Raising a 2-RDM bound without knowing the answer: the valence electrons of SiF⁺ at 1.55 Å

SiF⁺, with its nuclei 1.55 Å apart along z. We keep 10 electrons in 8 atom-centred combinations of RHF/cc-pVDZ orbitals, and freeze the other 12. They are 1 = sp(Si→F), 2 = sp(F→Si), 3 = sp(F), 4 = px(F), 5 = py(F), 6 = s(Si), 7 = px(Si), 8 = py(Si).

H = Σ h_pq E_pq + ½ Σ (pq|rs)(E_pq E_rs − δ_qr E_ps), where E_pq = a_p†a_q + b_p†b_q, and a and b annihilate up and down electrons. Our bounds are for this finite model, defined by these rounded integrals, with h_pq = h_qp, (pq|rs) = (qp|rs) = (rs|pq) and all others zero. Repulsion integrals under 6 were replaced by their mean field. All energies are in millihartree.
h11 = −3812, h22 = −7651, h33 = −7135, h44 = −6877, h55 = −6877, h66 = −3384, h77 = −3232, h88 = −3232, h12 = −593, h13 = −221, h16 = −524, h23 = −404, h26 = 18, h36 = −25, h47 = −44, h58 = −44
(11|11) = 392, (11|22) = 426, (11|33) = 330, (11|44) = 369, (11|55) = 369, (11|66) = 365, (11|77) = 345, (11|88) = 345, (22|22) = 1136, (22|33) = 736, (22|44) = 869, (22|55) = 869, (22|66) = 293, (22|77) = 313, (22|88) = 313, (33|33) = 1036, (33|44) = 831, (33|55) = 831, (33|66) = 232, (33|77) = 253, (33|88) = 253, (44|44) = 896, (44|55) = 807, (44|66) = 258, (44|77) = 284, (44|88) = 278, (55|55) = 896, (55|66) = 258, (55|77) = 278, (55|88) = 284, (66|66) = 455, (66|77) = 383, (66|88) = 383, (77|77) = 381, (77|88) = 338, (88|88) = 381
(12|12) = 18, (13|13) = 14, (14|14) = 13, (15|15) = 13, (16|16) = 53, (17|17) = 30, (18|18) = 30, (23|23) = 18, (24|24) = 112, (25|25) = 112, (34|34) = 107, (35|35) = 107, (45|45) = 44, (67|67) = 81, (68|68) = 81, (78|78) = 22
(11|12) = 31, (11|13) = −26, (11|16) = 29, (11|36) = −10, (11|47) = 9, (11|58) = 9, (22|12) = 40, (22|16) = 73, (22|23) = 7, (22|26) = −22, (33|12) = 9, (33|13) = 58, (33|16) = 53, (33|23) = 11, (33|26) = −18, (33|36) = 18, (33|47) = −17, (33|58) = −17, (44|12) = 24, (44|13) = 27, (44|16) = 61, (44|23) = 36, (44|26) = −18, (44|36) = 6, (44|47) = −11, (44|58) = −9, (55|12) = 24, (55|13) = 27, (55|16) = 61, (55|23) = 36, (55|26) = −18, (55|36) = 6, (55|47) = −9, (55|58) = −11, (66|13) = −28, (66|16) = −28, (66|26) = 7, (66|36) = −6, (77|12) = 13, (77|13) = −24, (77|16) = 13, (77|36) = −8, (88|12) = 13, (88|13) = −24, (88|16) = 13, (88|36) = −8
(12|13) = −7, (12|16) = 16, (12|47) = 6, (12|58) = 6, (14|17) = 13, (14|24) = 15, (14|34) = 15, (14|67) = 15, (15|18) = 13, (15|25) = 15, (15|35) = 15, (15|68) = 15, (16|26) = −7, (16|47) = 8, (16|58) = 8, (17|24) = 16, (17|34) = 8, (17|67) = 22, (18|25) = 16, (18|35) = 8, (18|68) = 22, (24|34) = 65, (24|37) = −7, (24|67) = 12, (25|35) = 65, (25|38) = −7, (25|68) = 12, (34|37) = −9, (34|67) = 6, (35|38) = −9, (35|68) = 6

We want a good lower bound on the energy E of the lowest singlet, and will compare with a trial state only at the end. The variational 2-RDM (two-electron reduced density matrix) lower bound, or bootstrap, is a semidefinite program. Its unknowns are the one- and two-body moments (expectation values), and it minimizes ⟨H⟩ under conditions that the true state meets. The moments that it finds, the minimizer, need not be those of any state. They can be taken real, and averaged over spin rotations and the changes of orbitals' signs that leave H unchanged. We start with the sum rules ⟨N⟩ = 10, ⟨E_pq N⟩ = 10⟨E_pq⟩ and ⟨S²⟩ = 0, and with ⟨O†O⟩ ≥ 0 for every O that removes two electrons (the P condition), adds two (Q) or moves one (G). At each step we try further conditions, going on to larger ones, up to a limit, if none gains much. We shortlist them by their results, and from that list keep the cheapest that gains at least two thirds as much as the best.

For orbital 1, say, α1 = a1†a1, β1 = b1†b1, α1′ = 1 − α1, n1 = E11, m1 = 2 − n1, and S1 is its spin. Numbers are computed in floating point unless they are called proved. Proved bounds are rounded outwards. Unproved energies and gains can be off by 1 in their last digit, as we round them so that they add up. Working uses the printed numbers, an expectation value given without working uses the unrounded moments, and a 0 may be a small number rounded.

Step 1. P, Q and G give −37092.978. We show a few of the moments, rounded, in units of 10⁻⁴.
moment | meaning | minimizer
n1 | electrons in sp(Si→F) | 3446
m2 | holes in sp(F→Si) | 3327
n7 | electrons in px(Si) | 1639
n1m2 | electrons in sp(Si→F) times holes in sp(F→Si) | 3678
m4n7 | holes in px(F) times electrons in px(Si) | 1442
m5n8 | holes in py(F) times electrons in py(Si) | 1442
S1·S2 | spin correlation of sp(Si→F) and sp(F→Si) | −2226
S4·S7 | spin correlation of px(F) and px(Si) | −959
S5·S8 | spin correlation of py(F) and py(Si) | −959
E12 | an electron from sp(F→Si) to sp(Si→F) | 7272
E74 | an electron from px(F) to px(Si) | 4694
E85 | an electron from py(F) to py(Si) | 4694

Erdahl's T1 condition is ⟨O†O + OO†⟩ ≥ 0 for any sum O of products of three annihilators. The three-body terms cancel. T2 is like T1, but for products of a creator followed by two annihilators. The negative eigenvalues of the whole T1 matrix, over spin orbitals, add up to −1172 in those units, with most weight on products of the orbitals 678 (19%), 126 (9%), 667 (5%) and 668 (5%). Those of T2 add up to −6206, led by 6†47 (3%), 6†58 (3%), 6†67 (2%) and 6†68 (2%).

To find the numbered tests, we scan thousands of simple inequalities at the minimizer, and pick a few that it breaks, favouring short ones with a large estimated gain.

(1) X = α7 + α8 − α4′ − α5′ takes integer values, so X(X − 1) ≥ 0.
⟨½X(X − 1)⟩ = ⟨α4′ + α5′ + α4′α5′ − α4′α7 − α4′α8 − α5′α7 − α5′α8 + α7α8⟩ = 684 + 684 + 13 − 680 − 46 − 46 − 680 + 60 = −11, which is impossible.

(2) This tests the amplitude for moving a pair from s(Si) to py(Si) with the T2 operators u = a6†a5a8, v = b8†a5b6 and w = b2†a5b5, writing (u,v) for ⟨u†v + vu†⟩.
(u,u) = ⟨α5α6′α8 + α5′α6α8′⟩ = ⟨α5′ − α5′α6′ − α5′α8 + α6′α8⟩ = 684 − 58 − 680 + 186 = 132
(v,v) = ⟨α5β6β8′ + α5′β6′β8⟩ = ⟨1 − α5′ − β6′ − β8 + α5′β6′ + α5′β8 + β6′β8⟩ = 10000 − 684 − 318 − 819 + 57 + 41 + 186 = 8463
(w,w) = ⟨β2′α5β5 + β2α5′β5′⟩ = ⟨β2′ − β2′α5′ − β2′β5′ + α5′β5′⟩ = 1664 − 66 − 77 + 12 = 1533
(u,v) = ⟨a8†b8†b6a6⟩ = −1096
(u,w) = ⟨a8†b2†b5a6⟩ = 108
(v,w) = ⟨b5†b8†b6b2⟩ = −9
For O = 15u + 2v − w, (O,O) = 225(132) + 4(8463) + 1533 + 60(−1096) − 30(108) − 4(−9) = −3879, which is impossible.

Braces limit O to some orbitals. Three sets in braces give the orbitals for each of O's three factors. Doublet or quartet limits O to that spin. We can ask that a few orbitals have a positive reduced density matrix, with only the electron numbers and spins that the other orbitals can complete. Its higher moments are new unknowns, shared with any other condition on those orbitals.
A condition's cost is its number of Lagrange multipliers: one for an equation or inequality, and r(r + 1)/2 for each spin block with r rows, which makes 6304 for P, Q and G. Its least eigenvalue is that of its matrix at the current minimizer, in the moments' units, with a row for each distinct product of operators. Its gain is the rise in the bound when we add it and solve again. A density matrix has a row for each allowed state. Higher moments are chosen to make the least eigenvalue as large as possible, even where kept conditions share them.
To search for good orbitals for a type of condition, we estimate the gains of many choices, solve with up to three of the most promising, and list the best. Other candidates may just take the orbitals of a numbered test. In all we solve with 13 conditions, and list 9.
condition | cost | least eigenvalue | gain
(1) alone | 1 | – | 0.061
(2) with any coefficients | 6 | −17 | 0.057
T2 on {2,6,8}†{5}{5,6,8} | 141 | −21 | 0.087
quartet T2 on {1,2,6,8} | 300 | −17 | 0.288
density matrices of all pairs | 420 | −1.3 | 0.003
T2 on {1,2,6}†{5,8}{1,2,6} | 837 | −33 | 0.561
T1 on {1,2,4,6,7} | 875 | −19 | 0.363
density matrix of {4,5,7,8} | 902 | −0.95 | 0.450
T1 on {4,7}{1,2,6}{1,2,5,6,8} | 1074 | −52 | 1.224
We keep T1 on {4,7}{1,2,6}{1,2,5,6,8}, and the bound rises to −37091.754.

Step 2. From here on we mostly pick moments that have changed a lot, or that a test below depends on.
moment | meaning | last minimizer | minimizer
m4 | holes in px(F) | 1368 | 1340
m5 | holes in py(F) | 1368 | 1340
S1·S7 | spin correlation of sp(Si→F) and px(Si) | 31 | 12
S7·S8 | spin correlation of px(Si) and py(Si) | 29 | 7
E12 | an electron from sp(F→Si) to sp(Si→F) | 7272 | 7279

The negative eigenvalues of T1 add up to −698, led by 126 (15%), 166 (9%), 477 (6%) and 588 (6%). Those of T2 add up to −3989, led by 7†16 (4%), 8†16 (4%), 6†47 (4%) and 6†58 (4%).

(3) X = α3′ + α7 + α8 − α4′ − α5′ takes integer values, so X(X − 1) ≥ 0.
⟨½X(X − 1)⟩ = ⟨α4′ + α5′ − α3′α4′ − α3′α5′ + α3′α7 + α3′α8 + α4′α5′ − α4′α7 − α4′α8 − α5′α7 − α5′α8 + α7α8⟩ = 670 + 670 − 1 − 1 + 3 + 3 + 16 − 668 − 43 − 43 − 668 + 55 = −7, which is impossible.

(4) This tests the amplitude for moving a pair from s(Si) to py(Si) with the T2 operators u = b6†a5a8 and v = b8†a5a6.
(u,u) = ⟨α5β6′α8 + α5′β6α8′⟩ = ⟨α5′ − α5′β6′ − α5′α8 + β6′α8⟩ = 670 − 46 − 668 + 171 = 127
(v,v) = ⟨α5α6β8′ + α5′α6′β8⟩ = ⟨1 − α5′ − α6′ − β8 + α5′α6′ + α5′β8 + α6′β8⟩ = 10000 − 670 − 328 − 807 + 49 + 29 + 171 = 8444
(u,v) = ⟨−a8†b8†b6a6⟩ = 1098
For O = 8u − v, (O,O) = 64(127) + 8444 − 16(1098) = −996, which is impossible.

T2′ extends T2 by letting each of its two squares add its own single annihilators, on any of the same orbitals, to O. Three-positivity is ⟨O†O⟩ ≥ 0 for every O with terms of degree one and three, with the three-body moments as new unknowns.
We solve with 19 conditions, and list 11.
condition | cost | least eigenvalue | gain
(3) alone | 1 | – | 0.033
T2 on {6,8}†{5}{6,8} | 46 | −16 | 0.061
T2 on {6,7,8}†{4,5}{6,7,8} | 837 | −18 | 0.480
T2 on {1,2,6}†{5,8}{1,2,6} | 837 | −13 | 0.086
T1 on {1,2,6,7,8} | 875 | −41 | 0.450
three-positivity on {1,2,6} | 1094 | −6.8 | 0.267
T1 on {5,6}{1,3,5,8}{2,3,5,6,8} | 1171 | −24 | 0.310
quartet T2 on {4,5,6,7,8} | 1275 | −20 | 0.526
T1 on {1,2,3,6,7,8} | 2695 | −48 | 0.716
T2′ on {5,6,8}†{1,6,8}{2,5,6,8} | 2863 | −32 | 0.297
T1 on {6,7,8}{1,2,7,8}{2,4,5,6,7,8} | 3256 | −40 | 0.571
We keep T2 on {6,7,8}†{4,5}{6,7,8}, and the bound rises to −37091.274.

Step 3.
moment | meaning | last minimizer | minimizer
m4m6 | holes in px(F) times holes in s(Si) | 191 | 144
m5m6 | holes in py(F) times holes in s(Si) | 191 | 144
n1m6 | electrons in sp(Si→F) times holes in s(Si) | 459 | 397
E12 | an electron from sp(F→Si) to sp(Si→F) | 7279 | 7290
E32 | an electron from sp(F→Si) to sp(F) | 61 | 71

The negative eigenvalues of T1 add up to −332, led by 166 (10%), 667 (7%), 668 (7%) and 477 (6%). Those of T2 add up to −2474, led by 1†78 (2%), 6†12 (2%), 7†16 (2%) and 8†16 (2%).

We solve with 11 conditions, and list 7.
condition | cost | least eigenvalue | gain
T1 on {5,8}{1,6,7,8}{1,2,5,6,7} | 1264 | −16 | 0.081
density matrices of {1,2,3,6} and {1,2,6,8} | 1804 | −0.44 | 0.662
T1 on {1,2,3,6,7,8} | 2695 | −27 | 0.337
T2 on {1,2,4,6,7}†{1,6,7}{2,4,7} | 4475 | −15 | 0.245
T1 on {1,2,3,5,6,7,8} | 6958 | −30 | 0.435
quartet T2 on {1,2,4,5,6,7,8} | 10878 | −21 | 0.959
T1 on {1,2,5,7}{1,4,6,7,8}{2,3,4,5,6,7,8} | 10917 | −30 | 0.566
We keep the density matrices of {1,2,3,6} and {1,2,6,8}, and the bound rises to −37090.612.

Step 4.
moment | meaning | last minimizer | minimizer
S1·S5 | spin correlation of sp(Si→F) and py(F) | −28 | −20
S1·S6 | spin correlation of sp(Si→F) and s(Si) | −6 | −16
S2·S8 | spin correlation of sp(F→Si) and py(Si) | −15 | −6
E12 | an electron from sp(F→Si) to sp(Si→F) | 7290 | 7296
E74 | an electron from px(F) to px(Si) | 4677 | 4688

The negative eigenvalues of T1 add up to −185, led by 477 (9%), 588 (8%), 126 (7%) and 667 (6%). Those of T2 add up to −1450, led by 6†47 (3%), 6†58 (3%), 6†67 (2%) and 7†16 (2%).

We solve with 7 conditions, and list 5.
condition | cost | least eigenvalue | gain
density matrices of all pairs | 420 | 0.02 | 0.000
three-positivity on {1,6,7,8} | 5732 | −7.2 | 0.272
T1 on {1,2,4,5,6,7,8} | 6958 | −13 | 0.192
quartet T2 on {1,2,4,5,6,7,8} | 10878 | −11 | 0.563
all of T1 | 15792 | −14 | 0.406
We keep quartet T2 on {1,2,4,5,6,7,8}, and the bound rises to −37090.049.

Step 5.
moment | meaning | last minimizer | minimizer
m6 | holes in s(Si) | 630 | 614
m4m6 | holes in px(F) times holes in s(Si) | 144 | 113
S4·S8 | spin correlation of px(F) and py(Si) | −11 | −6
E12 | an electron from sp(F→Si) to sp(Si→F) | 7296 | 7304
E32 | an electron from sp(F→Si) to sp(F) | 61 | 66

The negative eigenvalues of T1 add up to −62, led by 477 (9%), 588 (8%), 166 (7%) and 112 (5%). Those of T2 add up to −523, led by 6†66 (4%), 1†78 (3%), 6†67 (2%) and 6†68 (2%).

We solve with 8 conditions, and list 6.
condition | cost | least eigenvalue | gain
density matrices of all pairs | 420 | 0.03 | 0.000
T1 on {1,2,3,4,5,6} | 2695 | −1.9 | 0.027
quartet T2 on {1,2,3,4,6,7} | 4095 | −2.5 | 0.023
T2 on {1,4,5,6,7,8}†{6,7,8}{1,4,5,7,8} | 14874 | −2.2 | 0.048
all of T1 | 15792 | −6.3 | 0.123
T2 on {1,2,4,5,6,7,8}†{1,6,7,8}{1,2,4,5,6,7,8} | 47341 | −15 | 0.376
We keep T2 on {1,2,4,5,6,7,8}†{1,6,7,8}{1,2,4,5,6,7,8}, and the bound rises to −37089.673.

Step 6.
moment | meaning | last minimizer | minimizer
m4m6 | holes in px(F) times holes in s(Si) | 113 | 85
m5m6 | holes in py(F) times holes in s(Si) | 110 | 85
n7n8 | electrons in px(Si) times electrons in py(Si) | 187 | 155
E16 | an electron from s(Si) to sp(Si→F) | 418 | 428
E85 | an electron from py(F) to py(Si) | 4680 | 4688

The negative eigenvalues of T1 add up to −12, led by 112 (10%), 678 (9%), 114 (9%) and 115 (9%). Those of T2 add up to −184, led by 1†78 (3%), 6†68 (2%), 6†67 (2%) and 6†15 (2%).

condition | cost | least eigenvalue | gain
all of T1 | 15792 | −2.0 | 0.046
three-positivity on {1,3,6,7,8} | 21330 | −2.3 | 0.033
quartet T2 | 25200 | −1.3 | 0.095
We keep quartet T2, and the bound rises to −37089.578.

We stop here, as the conditions' gains have become small next to their total so far.

How much is still missing? The bound has risen by 3.400, while the sum of T2's negative eigenvalues, in units of 10⁻⁴, has gone from −6206 to −91. But that sum can't see what T2 itself misses, so a small one doesn't mean a small gap. To know, we need an upper bound.
A configuration lists the number of electrons in each orbital. The upper bound comes from a trial state, here the lowest singlet eigenvector, at −37088.845. Its main configurations, with their weights rounded down, are 02222200 46.9%, 11222200 23.8%, 02212210 9.2%, 02221201 9.2%, 11212210 2.3%, 11221201 2.3%. So the gap was 4.133 and is now 0.733, with 82% of it closed.

These six additions cost 87134. Leaving out each addition in turn would lose 0.000, 0.000, 0.071, 0.000, 0.255 and 0.095. So quartet T2 on {1,2,4,5,6,7,8}, for one, could now be dropped. For comparison, P, Q and G would leave 1.652 with all of T1 at a cost of 15792, or 0.087 with all of T2′ at a cost of 164856.

For the conditions that we kept, the Lagrange multipliers write H as a constant plus terms with nonnegative expectation values (a sum-of-squares certificate, too long to print). Rounding them and the trial state, checking in exact arithmetic and rounding the result outwards proves −37089.579 ≤ E ≤ −37088.845.
Evaluating the certificate in the trial state shows where the remaining gap is, rounded so as to add up: 0.018 in P, 0.080 in Q, 0.174 in G, 0.005 in T1 on {4,7}{1,2,6}{1,2,5,6,8}, 0.039 in the density matrices of {1,2,3,6} and {1,2,6,8}, 0.240 in T2 on {1,2,4,5,6,7,8}†{1,6,7,8}{1,2,4,5,6,7,8} and 0.177 in quartet T2. The other conditions have under 0.001 each.